Building Bazley's bound for ¹A₁, ³A₁ and ³E in HeH₄⁴⁺ (centred tetrahedron, R = 2 bohr)

Two electrons move in the continuum around fixed nuclei: He, H(2), H(3) and H(4) form a regular tetrahedron, at a distance R from H(1) at its centre, where R = 2. In atomic units Ĥ = h₁ + h₂ + 1/r₁₂, with h = −∇²/2 − 1/r_H(1) − 2/r_He − 1/r_H(2) − 1/r_H(3) − 1/r_H(4). Energies omit the nuclear repulsion, 3·1/2 + 2/2 + 3·1/3.266 + 3·2/3.266 ≈ 5.256. The point group is C3v, with H(1) at (0, 0, 0.33), He at (0, 0, −1.67) and H(2) at (1.89, 0, 1.00) and the others placed by symmetry. In each of the sectors ¹A₁ (totally symmetric), ³A₁ and ³E (transforming like x), the levels are E₀ ≤ E₁ ≤ …, with each multiplet counted once. Which configurations carry the lower bound on E₀?

Bounds are rounded outwards (lower ones down, upper ones up). Gaps and percentages come from the printed numbers.

The states of h below −0.83 are counted by the eigenvalues above 1 of its Birman–Schwinger kernel. Expanding that in 1925 Sturmians, with a bound on the rest, shows that eigenvalue number 28 is at most 0.977, so there are only 27: 10×a₁ + 8×e + a₂. Gaussian orbitals |i⟩ approximate those, and 2×a₁ + e more allow for correlation. Bounds on their residuals prove h ≥ Σ eᵢ|i⟩⟨i| − 0.83(1 − P), where P projects on all 31. These are the main ones used below, with their radius about the centre of charge, their mean inverse distance from each kind of centre (which shows where they sit) and their e:

orbital | √⟨r²⟩ | ⟨1/r_H(1)⟩ | ⟨1/r_He⟩ | ⟨1/r_H(2)⟩ | e
1a₁ | 1.72 | 0.60 | 1.85 | 0.33 | −3.473
2a₁ | 1.51 | 1.11 | 0.66 | 0.51 | −2.803
1e | 2.14 | 0.57 | 0.39 | 0.57 | −2.187
3a₁ | 2.33 | 0.71 | 0.46 | 0.52 | −1.911
2e | 2.5 | 0.45 | 0.55 | 0.41 | −1.691
4a₁ | 2.5 | 0.57 | 0.48 | 0.40 | −1.680
5a₁ | 3.3 | 0.39 | 0.59 | 0.29 | −1.429
6a₁ | 3.3 | 0.39 | 0.34 | 0.39 | −1.237
4e | 3.7 | 0.39 | 0.30 | 0.32 | −1.209
10a₁ | 5.4 | 0.26 | 0.32 | 0.20 | −0.858

Without repulsion a configuration has its bare energy, the sum of its e. A state with an electron outside P is only known to lie above −3.473 − 0.83 = −4.303, a ceiling on every bound from these orbitals. Bazley's projection restores part of the repulsion: by Cauchy–Schwarz, 1/r₁₂ is at least the operator that is (Q r₁₂ Q)⁻¹ on a set Q of configurations and 0 elsewhere, so that replacement lowers every level. A bound is set either by an eigenvalue of the matrix inside Q or by something left outside. Q starts from the lowest configuration. Each later step adds the lowest one outside if that holds the bound down, and otherwise the one that gains most at that step. The first few give a certificate: with their bare energies D on a diagonal and a rounded matrix M ≥ Q r₁₂ Q, completing squares in D + M⁻¹ − x leaves as many negative ones as there are eigenvalues below x. That is done with the exact M⁻¹ and shown rounded, without terms under 0.0005, and rounding M and x can leave it a little below the table's row for the same configurations. The conclusions use each table's last row, and not these short certificates.

¹A₁ has 12·13/2 (a₁⊗a₁) + 9·10/2 (e⊗e) + 1·2/2 (a₂⊗a₂) = 124 configurations. From above, 128 correlated Gaussians give −6.0549, which leaves 0.8911 to recover from bare (1a₁)².

added to Q | its bare energy | bound set by | E₀ ≥ | recovered
(1a₁)² | −3.473 − 3.473 = −6.946 | 1a₁ 2a₁ | −6.276 | 75.2%
1a₁ 2a₁ | −3.473 − 2.803 = −6.276 | Q's matrix | −6.151 | 89.2%
1a₁ 5a₁ | −3.473 − 1.429 = −4.902 | Q's matrix | −6.142 | 90.2%
(2a₁)² | −2.803 − 2.803 = −5.606 | Q's matrix | −6.136 | 90.9%
1a₁ 4a₁ | −3.473 − 1.680 = −5.153 | Q's matrix | −6.133 | 91.2%
2a₁ 3a₁ | −2.803 − 1.911 = −4.714 | Q's matrix | −6.131 | 91.5%
1a₁ 3a₁ | −3.473 − 1.911 = −5.384 | Q's matrix | −6.128 | 91.8%
all 124 |  | Q's matrix | −6.104 | 94.5%

For the first three, with x = −6.143:

rows of M | rows of M⁻¹, to four decimals | diagonal of D + M⁻¹ − x
1.231  −0.396  −0.238 | 0.8836  0.1700  0.0854 | 0.0806
−0.396  2.083  −0.050 | 0.1700  0.5130  0.0258 | 0.3800
−0.238  −0.050  2.561 | 0.0854  0.0258  0.3989 | 1.6399

The quadratic form is about 1.640(v₃ + 0.052v₁ + 0.016v₂)² + 0.380(v₂ + 0.444v₁)² + 0.0012v₁². Outside Q nothing is below (2a₁)² at −5.606, so E₀ ≥ −6.143, against the table's −6.142.

³A₁ has 12·11/2 (a₁⊗a₁) + 9·8/2 (e⊗e) = 102 configurations. From above, 256 correlated Gaussians give −5.8331, which leaves 0.4429 to recover from bare 1a₁ 2a₁.

added to Q | its bare energy | bound set by | E₀ ≥ | recovered
1a₁ 2a₁ | −3.473 − 2.803 = −6.276 | Q's matrix | −5.868 | 92.1%
1a₁ 3a₁ | −3.473 − 1.911 = −5.384 | Q's matrix | −5.859 | 94.2%
2a₁ 3a₁ | −2.803 − 1.911 = −4.714 | Q's matrix | −5.854 | 95.3%
2a₁ 5a₁ | −2.803 − 1.429 = −4.232 | Q's matrix | −5.851 | 96.0%
2a₁ 10a₁ | −2.803 − 0.858 = −3.661 | Q's matrix | −5.851 | 96.0%
2a₁ 6a₁ | −2.803 − 1.237 = −4.040 | Q's matrix | −5.850 | 96.2%
1e 2e | −2.187 − 1.691 = −3.878 | Q's matrix | −5.849 | 96.4%
all 102 |  | Q's matrix | −5.843 | 97.8%

For the first three, with x = −5.857:

rows of M | rows of M⁻¹, to four decimals | diagonal of D + M⁻¹ − x
2.46  −0.54  −0.32 | 0.4282  0.0724  0.0444 | 0.0092
−0.54  3.04  0.25 | 0.0724  0.3437  −0.0234 | 0.8167
−0.32  0.25  2.68 | 0.0444  −0.0234  0.3806 | 1.5236

The quadratic form is about 1.524(v₃ + 0.029v₁ − 0.015v₂)² + 0.816(v₂ + 0.090v₁)² + 0.0013v₁². Outside Q nothing is below 1a₁ 4a₁ at −5.153, so E₀ ≥ −5.857, against the table's −5.854.

³E has 12·9 (a₁⊗e) + 9·8/2 (e⊗e) + 9·1 (e⊗a₂) = 153 configurations. From above, 128 correlated Gaussians give −5.2872, which leaves 0.3728 to recover from bare 1a₁ 1e.

added to Q | its bare energy | bound set by | E₀ ≥ | recovered
1a₁ 1e | −3.473 − 2.187 = −5.660 | Q's matrix | −5.313 | 93.1%
1a₁ 4e | −3.473 − 1.209 = −4.682 | Q's matrix | −5.308 | 94.4%
1a₁ 2e | −3.473 − 1.691 = −5.164 | Q's matrix | −5.306 | 95.0%
1e 3a₁ | −2.187 − 1.911 = −4.098 | Q's matrix | −5.304 | 95.5%
2a₁ 2e | −2.803 − 1.691 = −4.494 | Q's matrix | −5.302 | 96.0%
1e 5a₁ | −2.187 − 1.429 = −3.616 | Q's matrix | −5.301 | 96.3%
1e 2e | −2.187 − 1.691 = −3.878 | Q's matrix | −5.301 | 96.3%
all 153 |  | Q's matrix | −5.296 | 97.6%

For the first three, with x = −5.308:

rows of M | rows of M⁻¹, to four decimals | diagonal of D + M⁻¹ − x
2.89  −0.45  −0.47 | 0.3628  0.0402  0.0649 | 0.0108
−0.45  3.88  0.11 | 0.0402  0.2625  −0.0039 | 0.8885
−0.47  0.11  2.56 | 0.0649  −0.0039  0.4027 | 0.5467

The quadratic form is about 0.889(v₂ + 0.045v₁ − 0.004v₃)² + 0.547(v₃ + 0.119v₁)² + 0.0013v₁². Outside Q nothing is below 2a₁ 1e at −4.990, so E₀ ≥ −5.308, against the table's −5.306.

Taking out of the full Q every configuration with an orbital of one symmetry lowers the bounds by:

orbitals | ¹A₁ | ³A₁ | ³E
a₁ | 0.842 (to bare (1a₁)²) | 0.433 (to bare 1a₁ 2a₁) | 0.364 (to bare 1a₁ 1e)
e | 0.012 | 0.002 | 0.364 (to bare 1a₁ 1e)
a₂ | under 0.001 | unused | under 0.001

The full bounds took 25 s. In the vector that attains each (uncertified), the slack comes from the projected repulsion and from replacing h by e. Those two parts reach from the unrounded bound up to that vector's own true energy, and so need not add up to the gap to the Gaussians' upper bound. That gap is also given relative to the ionization energy (the ion's ground energy, from a separate trial function, less this level's upper bound: −3.472 + 6.054 = 2.582 for ¹A₁, −3.472 + 5.833 = 2.361 for ³A₁, −3.472 + 5.287 = 1.815 for ³E).

sector | leading weights | true − projected repulsion | ⟨h₁ + h₂⟩ − bare | gap
¹A₁ | (1a₁)² 0.801, 1a₁ 2a₁ 0.182, (2a₁)² 0.0084 | 0.7628 − 0.6923 = 0.0705 | 0.0019 | 0.0491 (1.9%)
³A₁ | 1a₁ 2a₁ 0.987, 1a₁ 3a₁ 0.010, 2a₁ 3a₁ 0.0012 | 0.4285 − 0.4195 = 0.0090 | 0.0020 | 0.0099 (0.42%)
³E | 1a₁ 1e 0.977, 1a₁ 2e 0.016, 1a₁ 4e 0.0024 | 0.3573 − 0.3505 = 0.0068 | 0.0026 | 0.0088 (0.48%)